Interstitial ordering on the fcc lattice, with a hard core, V₂, V₃, V₄ and V₅

The infinite fcc lattice consists of the integer points (x, y, z) with x + y + z even, with metric R² = x² + y² + z². Each site has an occupation n = 0 or 1, and H = Σ V nᵢnⱼ, counting each pair once, with couplings labelled by symmetry class. No two particles may form a pair of class 1. The particles model guest atoms in the octahedral holes of an fcc host, ignoring any lower symmetry of the host.

class | R² | example | pairs per site
1 | 2 | (0,0,0) to (1,1,0) | 6
2 | 4 | (0,0,0) to (2,0,0) | 3
3 | 6 | (0,0,0) to (2,1,1) | 12
4 | 8 | (0,0,0) to (2,2,0) | 6
5 | 10 | (0,0,0) to (3,1,0) | 12

Bound the least energy per site E₀ at each filling θ from 0 to close packing, for (V₂, V₃, V₄, V₅) = (3, −1, 1, −1) and (10, 6, 3, 3).

With spatial averages θ = ⟨n⟩ and P = ⟨nᵢnⱼ⟩, the energy per site is E = 3V₂P₂ + 12V₃P₃ + 6V₄P₄ + 12V₅P₅. An inequality that holds in every state of a small cluster can be averaged over all the cluster's symmetry images. That makes it a linear constraint on these moments in any configuration, periodic or not. Below, a, b, c, … are the values on a cluster's sites, in order, and brackets give the classes of their pairs. Coexisting domains of two structures attain the chord between their points (θ, E). Kanamori's method proves a chord to be E₀ by writing E minus the chord as a sum of nonnegative terms.

For (3, −1, 1, −1), E = 9P₂ − 12P₃ + 6P₄ − 12P₅. A search of periodic cells suggests these structures, with moments (θ, P₂, P₃, P₄, P₅):
I: the empty lattice; (0, 0, 0, 0, 0); E = 0
II: particles only where 3x − 2y − z ≡ 0 mod 7 (7-site cell); (1/7, 0, 1/28, 0, 1/28); E = −6/7
III: particles only where 3x + 5y − z ≡ 0 mod 12 (6-site cell); (1/6, 0, 1/18, 1/36, 1/36); E = −5/6
IV: particles only where 2x + z ≡ 0 mod 5 (5-site cell); (1/5, 1/15, 1/15, 0, 1/30); E = −3/5
V: particles only where 2x + z ≡ 0 mod 4 (4-site cell); (1/4, 1/6, 1/12, 1/12, 0); E = 1

On the 9-site cluster a (1,0,−1), b (0,1,−1), c (0,0,0), d (1,1,0), e (3,1,0), f (2,2,0), g (1,3,0), k (1,0,1), l (0,1,1), add these lines, whose means follow the arrows:
  e + f + g → 3θ
  ak + bl − (de + dg) → 0, in class 2
  al + bk − (ae + af + bf + bg + ek + fk + fl + gl) → −6P₃
  eg − cf → 0, in class 4
  −(ag + be + ce + cg + el + gk) → −6P₅
Over 54 allowed states the least sum is 0, so L₁ = θ − 2P₃ − 2P₅ ≥ 0.
Chord I–II is exact, as E + 6θ = 6L₁ + 9P₂ + 6P₄ ≥ 0.
On the 10-site cluster a (1,1,−2), b (0,0,0), c (2,0,0), d (1,1,0), e (0,2,0), f (2,2,0), g (1,0,1), k (0,1,1), l (2,1,1), m (1,2,1), add:
  2a − (b + c + d + e + f + g + k + l + m) → −7θ
  bc + be + cf + ef + gm + kl − 2ad → 4P₂
  bl + bm + ck + cm + eg + el + fg + fk − (ab + ac + ae + af) → 4P₃
  bf + ce → 2P₄
  −(ag + ak + al + am) → −4P₅
Over 70 allowed states the least sum is −1, so L₂ = 1 − 7θ + 4P₂ + 4P₃ + 2P₄ − 4P₅ ≥ 0.
On a (0,0,0), b (2,0,0), c (1,1,0), d (0,2,0), e (2,2,0), f (1,0,1), g (0,1,1), k (2,1,1), l (1,2,1), m (0,0,2), o (2,0,2), p (1,1,2), r (0,2,2), s (2,2,2), add:
  c + f + g + k + l + p → 6θ
  ab + ad + am + be + bo + de + dr + es + mo + mr + os + rs − 2(cp + fl + gk) → 6P₂
  −(ak + al + ap + bg + bl + bp + cm + co + cr + cs + df + dk + dp + ef + eg + ep + fr + fs + go + gs + km + kr + lm + lo) → −24P₃
  ae + ao + ar + bd + bm + bs + dm + ds + eo + er + ms + or → 12P₄
Over 355 allowed states the least sum is 0, so L₃ = θ + P₂ − 4P₃ + 2P₄ ≥ 0.
Chord II–III is exact, as E − (θ − 1) = 4L₁ + L₂ + 2L₃ + 3P₂ ≥ 0.
On the tetrahedron a (0,−1,−1), b (2,0,0), c (1,1,0), d (1,0,1) [bc, bd, cd excluded; ab, ac, ad in class 3], the integer N = b+c+d−a has ⟨N⟩ = 2θ and ⟨N²⟩ = 4θ − 6P₃, so N(N−1) ≥ 0 gives L₄ = θ − 3P₃ ≥ 0.
Chord III–IV is exact, as E − (7θ − 2) = 2L₁ + 2L₂ + L₃ + 4L₄ ≥ 0.
On the tetrahedron a (0,0,0), b (2,0,0), c (0,2,0), d (0,0,2) [ab, ac, ad in 2; bc, bd, cd in 4], N = b+c+d−a has ⟨N⟩ = 2θ and ⟨N²⟩ = 4θ − 6P₂ + 6P₄, so N(N−1) ≥ 0 gives L₅ = θ − 3P₂ + 3P₄ ≥ 0.
On a (−2,0,0), b (0,0,0), c (1,1,0), d (1,0,1), e (0,1,1) [bc, bd, be, cd, ce, de excluded; ab in 2; ae in 3; ac, ad in 5], N = b+c+d+e−a has ⟨N⟩ = 3θ and ⟨N²⟩ = 5θ − 2P₂ − 2P₃ − 4P₅, so N(N−1) ≥ 0 gives L₆ = θ − P₂ − P₃ − 2P₅ ≥ 0.
On the regular octahedron a (1,0,−1), b (1,−1,0), c (0,0,0), d (2,0,0), e (1,1,0), f (1,0,1) [ab, ac, ad, ae, bc, bd, bf, ce, cf, de, df, ef excluded; af, be, cd in 2], L₇ = ⟨(1−a)(1−b)(1−c)(1−d)(1−e)(1−f)⟩ = 1 − 6θ + 3P₂ ≥ 0.
Chord IV–V is exact, as E − (32θ − 7) = 2L₄ + 2L₅ + 6L₆ + 7L₇ ≥ 0.
On the regular tetrahedron a (0,0,0), b (1,1,0), c (1,0,1), d (0,1,1) [all pairs excluded], only one particle fits, so L₈ = 1 − 4θ ≥ 0.
Also 1/4 − θ = (1/4)L₈, so V is close-packed.

So at chemical potential μ the ground state has θ = 1/7 for −6 < μ < 1, θ = 1/6 for 1 < μ < 7 and θ = 1/5 for 7 < μ < 32. A linear program at fixed θ also bounds E₀, starting from the range that the one-site moment leaves each term alone (Fréchet's inequalities). The table gives its bound at the θ of II, III, IV and V as larger clusters are admitted, and the worst gap there, relative to |E| = 1 of V.

θ | 1/7 | 1/6 | 1/5 | 1/4 | gap
each term alone (Fréchet) | −24/7 | −4 | −24/5 | −6 | 700%
plus L on ≤ 4 sites | −16/7 | −8/3 | −16/5 | −4 | 500%
plus L on ≤ 5 sites | −8/7 | −4/3 | −8/5 | −2 | 300%
plus L on ≤ 6 sites | −8/7 | −4/3 | −3/5 | 1 | 50%
plus L on ≤ 9 sites | −6/7 | −1 | −3/5 | 1 | 17%
plus L on ≤ 10 sites | −6/7 | −7/8 | −3/5 | 1 | 4.2%
plus L on ≤ 14 sites | −6/7 | −5/6 | −3/5 | 1 | 0

For (10, 6, 3, 3), E = 30P₂ + 72P₃ + 18P₄ + 36P₅. The candidates are:
I: θ = 0, E = 0
VI: particles only at (0,0,0), with periods (2,2,2), (2,−2,2), (−2,2,2) (16-site cell); (1/16, 0, 0, 0, 0); E = 0
VII: particles only at (0,0,0), with periods (0,2,0), (2,0,2), (2,0,−2) (8-site cell); (1/8, 1/24, 0, 1/24, 0); E = 2
VIII: particles only at (0,0,0), (2,0,0), (0,0,2), with periods (2,2,2), (2,−2,2), (−2,2,2) (16-site cell); (3/16, 1/8, 0, 1/8, 0); E = 6
IX: particles only at (0,0,0), with periods (2,0,0), (0,2,0), (0,0,2) (4-site cell); (1/4, 1/4, 0, 1/4, 0); E = 12

Chord I–VI is exact, as E = 30P₂ + 72P₃ + 18P₄ + 36P₅ ≥ 0.
On a (0,−1,−1), b (−1,0,−1), c (1,0,−1), d (0,1,−1), e (−1,−1,0), f (1,−1,0), g (0,0,0), k (2,0,0), l (−1,1,0), m (1,1,0), o (0,2,0), p (0,−1,1), r (−1,0,1), s (1,0,1), t (0,1,1), u (0,0,2), add:
  −(a + b + c + d + e + f + g + k + l + m + o + p + r + s + t + u) → −16θ
  ad + ap + bc + br + cs + dt + ef + el + fm + gk + go + gu + lm + pt + rs → 15P₂
  ak + al + am + ar + as + bf + bm + bo + bp + bt + ce + cl + co + cp + ct + de + df + dk + dr + ds + es + et + eu + fr + ft + fu + kp + kt + lp + ls + lu + mp + mr + mu + or + os → 36P₃
  at + bs + cr + dp + em + fl + ko + ku + ou → 9P₄
  ao + au + bk + bu + cu + du + ek + eo + fo + kl + kr + op → 12P₅
Over 252 allowed states the least sum is −1, so L₉ = 1 − 16θ + 15P₂ + 36P₃ + 9P₄ + 12P₅ ≥ 0.
Chord VI–VII is exact, as E − (32θ − 2) = 2L₉ + 12P₅ ≥ 0.
On the sites of L₉, add:
  −2(a + b + c + d + e + f + g + k + l + m + o + p + r + s + t + u) → −32θ
  ad + ap + bc + br + cs + dt + ef + el + fm + gk + go + gu + lm + pt + rs → 15P₂
  ak + al + am + ar + as + bf + bm + bo + bp + bt + ce + cl + co + cp + ct + de + df + dk + dr + ds + es + et + eu + fr + ft + fu + kp + kt + lp + ls + lu + mp + mr + mu + or + os → 36P₃
  at + bs + cr + dp + em + fl + ko + ku + ou → 9P₄
  ao + au + bk + bu + cu + du + ek + eo + fo + kl + kr + op → 12P₅
Over 252 allowed states the least sum is −3, so L₁₀ = 3 − 32θ + 15P₂ + 36P₃ + 9P₄ + 12P₅ ≥ 0.
Chord VII–VIII is exact, as E − (64θ − 6) = 2L₁₀ + 12P₅ ≥ 0.
On a (−1,0,−1), b (0,1,−1), c (−1,−1,0), d (0,0,0), e (2,0,0), f (1,1,0), g (0,−1,1), k (1,0,1), add:
  −(a + b + c + d + e + f + g + k) → −8θ
  de → P₂
  af + ag + bc + be + bk + ck + eg + fg → 8P₃
  ak + bg + cf → 3P₄
  ae + ce → 2P₅
Over 28 allowed states the least sum is −1, so L₁₁ = 1 − 8θ + P₂ + 8P₃ + 3P₄ + 2P₅ ≥ 0.
On a (0,0,0), b (2,0,0), c (−1,1,0), d (1,1,0), e (−1,0,1), f (1,0,1), g (0,1,1), k (2,1,1), add:
  −(a + b + c + d + e + f + g + k) → −8θ
  ab + cd + ef + gk → 4P₂
  ak + bg + cf + de → 4P₃
  bc + be + ck + ek → 4P₅
Over 21 allowed states the least sum is −1, so L₁₂ = 1 − 8θ + 4P₂ + 4P₃ + 4P₅ ≥ 0.
Chord VIII–IX is exact, as E − (96θ − 12) = 6L₁₁ + 6L₁₂ ≥ 0.
So θ = 1/16 for 0 < μ < 32, θ = 1/8 for 32 < μ < 64 and θ = 3/16 for 64 < μ < 96. At θ = 1/4 the linear program's bound, with Fréchet's inequalities always kept, drops from 12 to 21/2 without L₁₁ and 41/4 without L₁₂. No other single L matters there.

The searches whose results were kept took 0.6 s, with candidate clusters and inequalities already listed.